How much do the electrons of Lr³⁵⁺ repel?

The lawrencium ion Lr³⁵⁺ has 68 electrons and a fixed nucleus, with H = Σᵢ(−½∇ᵢ² − 103/rᵢ) + W (continuum, nonrelativistic, atomic units), where W sums 1/rᵢⱼ over 2278 pairs. Bound ⟨W⟩ and ⟨Σ1/rᵢ⟩ in an exact ground state, of energy E.

Bounds are rounded outwards (lower ones down, upper ones up). The gap and percentages come from the printed numbers.

The Hartree–Fock determinant [Xe] 4f¹⁴ ¹S gives E ≤ −32996. So for any number t, a lower bound L on H + tW gives, in the ground state, t⟨W⟩ ≥ L − E ≥ L + 32996. Smearing the 68 electrons to Gaussians of width s lowers their repulsion, and their difference from a screening charge (charges q shaped like exp(−r²/a²)) has a positive Coulomb energy. Dropping that square gives Onsager's inequality W ≥ Σᵢu(rᵢ) − D, with u(r) = maxₛ[Σq erf(r/√(a² + s²))/r − 1/(√(2π)s)] and D = ΣΣqq′/√(π(a² + a′²)). That leaves independent electrons, whose lowest levels we add up. At t = 0, (q, a) = (3, 0.018), (12.1, 0.064), (29, 0.18), (23.7, 0.38) gives D ≤ 9692.16 (the unrounded sum of self-energies near 199, 913, 1864, 590 and cross terms near 616, 543, 211, 2073, 840, 1844). At a few radii, with one term for each Gaussian and the smeared electron's self-energy last, adding the terms as rounded:

r | best s | u(r) | screened charge 103 − ru
0.01 | 0.010 | 152 + 209 + 181 + 70 − 40 = 572 | 97.3
0.02 | 0.013 | 120 + 203 + 181 + 70 − 31 = 543 | 92.1
0.05 | 0.022 | 59.2 + 170.3 + 176.0 + 69.9 − 18.1 = 457.3 | 80.1
0.1 | 0.034 | 30.0 + 114.8 + 162.4 + 68.5 − 11.7 = 364.0 | 66.6
0.2 | 0.058 | 15.0 + 60.4 + 125.5 + 63.8 − 6.9 = 257.8 | 51.4
0.5 | 0.15 | 6.00 + 24.20 + 57.85 + 43.44 − 2.66 = 128.83 | 38.6
1 | 0.38 | 3.00 + 12.10 + 28.98 + 23.50 − 1.05 = 66.53 | 36.5

Lower bounds on the filled levels of −½∇² − 103/r + u are 1s² −4746.40, 2s² −884.05, 2p⁶ −862.27, 3s² −264.22, 3p⁶ −252.80, 3d¹⁰ −230.89, 4s² −100.77, 4p⁶ −95.15, 4d¹⁰ −84.46, 4f¹⁴ −69.50, 5s² −50.01, 5p⁶ −47.42, so E ≥ −23763.24 − 9692.16 ≥ −33456. That gap, 460 or 1.4% of the upper bound's size, gets divided by t, so t can't be small, while a large t distorts the atom.

The ground state's kinetic energy is |E| (virial theorem), so rescaling it gives the sharper 2|E| − t⟨W⟩ ≤ 2√(|E||L|). As |E| − √(|E||L|) grows with |E| here, 32996 may stand for |E|. The table shows both versions.

t | L | ⟨W⟩, plain | ⟨W⟩, rescaled
−1 | −44134 | ≤ 11138 | ≤ 10330
−0.95 | −43528 | ≤ 11087 | ≤ 10320
−0.7 | −40607 | ≤ 10873 | ≤ 10310
−0.5 | −38406 | ≤ 10820 | ≤ 10410
−0.3 | −36330 | ≤ 11114 | ≤ 10846
−0.2 | −35339 | ≤ 11715 | ≤ 11515
−0.1 | −34381 | ≤ 13850 | ≤ 13708
0.1 | −32565 | ≥ 4310 | ≥ 4324
0.2 | −31708 | ≥ 6440 | ≥ 6504
0.3 | −30888 | ≥ 7026 | ≥ 7142
0.5 | −29366 | ≥ 7260 | ≥ 7471
0.7 | −28068 | ≥ 7040 | ≥ 7324
1 | −26557 | ≥ 6439 | ≥ 6788

At t = −0.7, with u and D multiplied by 0.3, (q, a) = (2.8, 0.017), (10.1, 0.055), (31.5, 0.14), (23.5, 0.28) gives 0.3D ≤ 3616.93 (the unrounded sum of self-energies near 55.2, 222, 848, 236 and cross terms near 166, 212, 79.4, 716, 282, 800) and, per electron, the lower bounds 1s² −5112.54, 2s² −1173.08, 2p⁶ −1165.49, 3s² −476.73, 3p⁶ −472.29, 3d¹⁰ −463.92, 4s² −251.52, 4p⁶ −248.98, 4d¹⁰ −244.23, 4f¹⁴ −237.73, 5s² −154.99, 5p⁶ −153.55, so H + tW ≥ −36989.30 − 3616.93 ≥ −40607. Hence ⟨W⟩ ≤ 2(32996 − √(32996 × 40607))/(−0.7) ≤ 10310.

At t = 0.5, with u and D multiplied by 1.5, (q, a) = (4.1, 0.022), (15.5, 0.082), (29.3, 0.26), (18.7, 0.67) gives 1.5D ≤ 11575.26 (the unrounded sum of self-energies near 457, 1753, 1976, 312 and cross terms near 1267, 779, 194, 2820, 727, 1290) and, per electron, the lower bounds 1s² −4558.68, 2s² −743.15, 2p⁶ −712.75, 3s² −166.79, 3p⁶ −152.32, 3d¹⁰ −124.69, 4s² −32.12, 4p⁶ −26.16, 4d¹⁰ −15.22, 5s² −4.17, 5p⁶ −2.62, 4f¹⁴ −1.30, so H + tW ≥ −17790.22 − 11575.26 ≥ −29366. Hence ⟨W⟩ ≥ 2(32996 − √(32996 × 29366))/0.5 ≥ 7471.

So 7471 ≤ ⟨W⟩ ≤ 10310, around the determinant's 9410. The width is 30% of that value and 6.2 times the energy gap, and rescaling removed 20% of the plain interval. The virial theorem also gives 103⟨Σ1/rᵢ⟩ = ⟨W⟩ + 2|E|, so ⟨Σ1/rᵢ⟩ is between (7471 + 65992)/103 ≥ 713 and (10310 + 66912)/103 ≤ 750. The determinant has 2 × 102.4 + 2 × 24.4 + 6 × 24.5 + 2 × 9.7 + 6 × 9.7 + 10 × 9.7 + 2 × 4.6 + 6 × 4.5 + 10 × 4.4 + 14 × 4.2 + 2 × 2.4 + 6 × 2.3 ≈ 733, subshell by subshell. The ratio of repulsion to nuclear attraction, ⟨W⟩/(⟨W⟩ + 2|E|), lies between 0.100 and 0.136.